Replacing the long-range repulsion in a C₁₂H₁₂ non-Kekulé diradical with one hexagon by a short-range lower bound

The molecule is C₁₂H₁₂, with the SMILES [CH2]C(=CC=C)c1ccccc1[CH2]. Its 12 carbons, numbered in that order, have one π orbital each, and the 12 bonds are 1–2–3–4–5, 6–7–…–12, 2–6 and 6–11. The Hamiltonian is H = −t Σ hᵢⱼ + U Σ nᵢ↑nᵢ↓ + Σ Vᵢⱼ(nᵢ − 1)(nⱼ − 1), where hᵢⱼ = Σσ (c†ᵢσ cⱼσ + h.c.) hops along a bond. Here t = 2.4 eV and U = 11.26 eV. The geometry is idealized as flat, with bonds of 1.4 Å, regular rings, radial bonds from the rings and 120° angles in the chains; 6–2–3–4, 1–2–6–7 and 2–3–4–5 are trans. The last sum has each pair of atoms once. At r Å apart, Vᵢⱼ is Ohno's form U/√(1 + (Ur/14.4)²) rounded to 0.01 eV, which at the shortest distances gives 7.59 eV at 1.40 Å, 5.25 eV at 2.425 Å and 4.68 eV at 2.80 Å.

E₀ is the lowest energy of this finite Pariser–Parr–Pople model with 12 π electrons. How much of the repulsion can a short-range model keep, while staying below it as an operator?

Bounds are rounded outwards (lower ones down, upper ones up), and the uniform repulsion W is rounded down. Errors come from the printed numbers.

Up to one-body terms the repulsion is ½Σᵢⱼ Vᵢⱼnᵢnⱼ, with Vᵢᵢ = U. Some of its rows are:
atom 1: 11.26, 7.59, 5.25, 4.68, 3.28, 5.25, 3.67, 2.87, 2.77, 3.28, 4.68, 5.25
atom 2: 7.59, 11.26, 7.59, 5.25, 3.67, 7.59, 5.25, 3.67, 3.28, 3.67, 5.25, 4.68
atom 3: 5.25, 7.59, 11.26, 7.59, 5.25, 5.25, 4.68, 3.28, 2.77, 2.87, 3.67, 3.28
atom 4: 4.68, 5.25, 7.59, 11.26, 7.59, 3.67, 3.28, 2.51, 2.20, 2.31, 2.87, 2.77
atom 5: 3.28, 3.67, 5.25, 7.59, 11.26, 2.87, 2.77, 2.20, 1.92, 1.95, 2.31, 2.20
atom 6: 5.25, 7.59, 5.25, 3.67, 2.87, 11.26, 7.59, 5.25, 4.68, 5.25, 7.59, 5.25

Put xᵢ = nᵢ − 1, so that Σxᵢ = 0; all eigenvalues below are on such neutral vectors. If V − W is positive semidefinite on them, dropping ½x·(V − W)x can only lower the energy. This is Onsager's argument, and it leaves the repulsion W and a one-body potential. The simpler model's ground state, tried in the full H, also gives an upper bound. A uniform on-site W can be as large as V's least eigenvalue, 1.653 eV, whose charge pattern is (0.12, −0.39, 0.20, −0.09, 0.01, 0.55, −0.33, 0.23, −0.23, 0.26, −0.44, 0.11). With W = 1.65 eV, the dropped term's mean in H's numerical ground state is spread over V's eigenvectors as follows.

eigenvalue v | ⟨x²⟩ along it | ½(v − 1.65)⟨x²⟩
1.653 | 0.7672 | 0.001
2.140 | 0.6482 | 0.159
2.614 | 0.5661 | 0.273
2.930 | 0.5518 | 0.353
3.342 | 0.5104 | 0.432
4.713 | 0.3102 | 0.475
5.927 | 0.3014 | 0.645
6.891 | 0.2069 | 0.542
10.373 | 0.1631 | 0.711
12.857 | 0.1282 | 0.718
20.365 | 0.0346 | 0.324

A small semidefinite program then chooses, for each of three ranges, a W that is positive semidefinite on neutral vectors and makes that mean nearly least, and V − W ⪰ 0 is checked exactly after rounding. The longest-ranged W is not shown. The table has each entry where some W isn't 0.

atom or pair | V | W on-site | W up to one bond
1 | 11.26 | 4.30 | 4.34
2 | 11.26 | 0.52 | 4.01
3 | 11.26 | 3.19 | 3.44
4 | 11.26 | 0.63 | 4.34
5 | 11.26 | 5.87 | 7.45
6 | 11.26 | 1.55 | 3.68
7 | 11.26 | 1.70 | 4.34
8 | 11.26 | 2.20 | 4.88
9 | 11.26 | 1.53 | 4.90
10 | 11.26 | 2.58 | 4.14
11 | 11.26 | 0.95 | 3.86
12 | 11.26 | 3.84 | 4.94
1–2 | 7.59 | 0 | 1.28
2–3 | 7.59 | 0 | 1.22
2–6 | 7.59 | 0 | 1.06
3–4 | 7.59 | 0 | 0.61
4–5 | 7.59 | 0 | 2.49
6–7 | 7.59 | 0 | 0.99
6–11 | 7.59 | 0 | 1.27
7–8 | 7.59 | 0 | 1.67
8–9 | 7.59 | 0 | 1.63
9–10 | 7.59 | 0 | 1.67
10–11 | 7.59 | 0 | 1.01
11–12 | 7.59 | 0 | 1.40

Each interacting model's energy is certified by Barta's inequality in Lieb's cone of spin-reflection-positive states, in about 13 s. The best determinant found, with Sᶻ = 1, gives −23.808 eV, which is 1.349 eV above the last row's upper bound. Errors are measured from that bound, as shares of this correlation energy.

W | largest eigenvalue of V − W | dropped term's mean in H's state | Σ⟨nᵢ↑nᵢ↓⟩ in the simpler model | E₀ ≥ | E₀ ≤ | lower bound's error
none (Hartree) | 20.37 | 8.088 | degenerate | −35.047 | – | 733%
uniform on-site | 18.72 | 4.633 | 2.52 | −30.639 | −24.060 | 406%
on-site | 18.02 | 3.592 | 2.36 | −29.331 | −24.409 | 309%
up to one bond | 13.20 | 1.630 | 2.23 | −26.934 | −24.984 | 132%
up to two bonds | 8.60 | 0.806 | 2.17 | −26.023 | −25.087 | 64%
all of V | 0.00 | 0.000 | 2.09 | −25.158 | −25.157 | –

Cutting V off in the fluctuations x, while keeping the one-body potential, isn't safe. Taking U alone or U and the bonds' Vᵢⱼ as W leaves least eigenvalues of −9.61 and −11.37 eV in V − W, and gives energies of about −14.427 and −30.788 eV, the first of which is above E₀.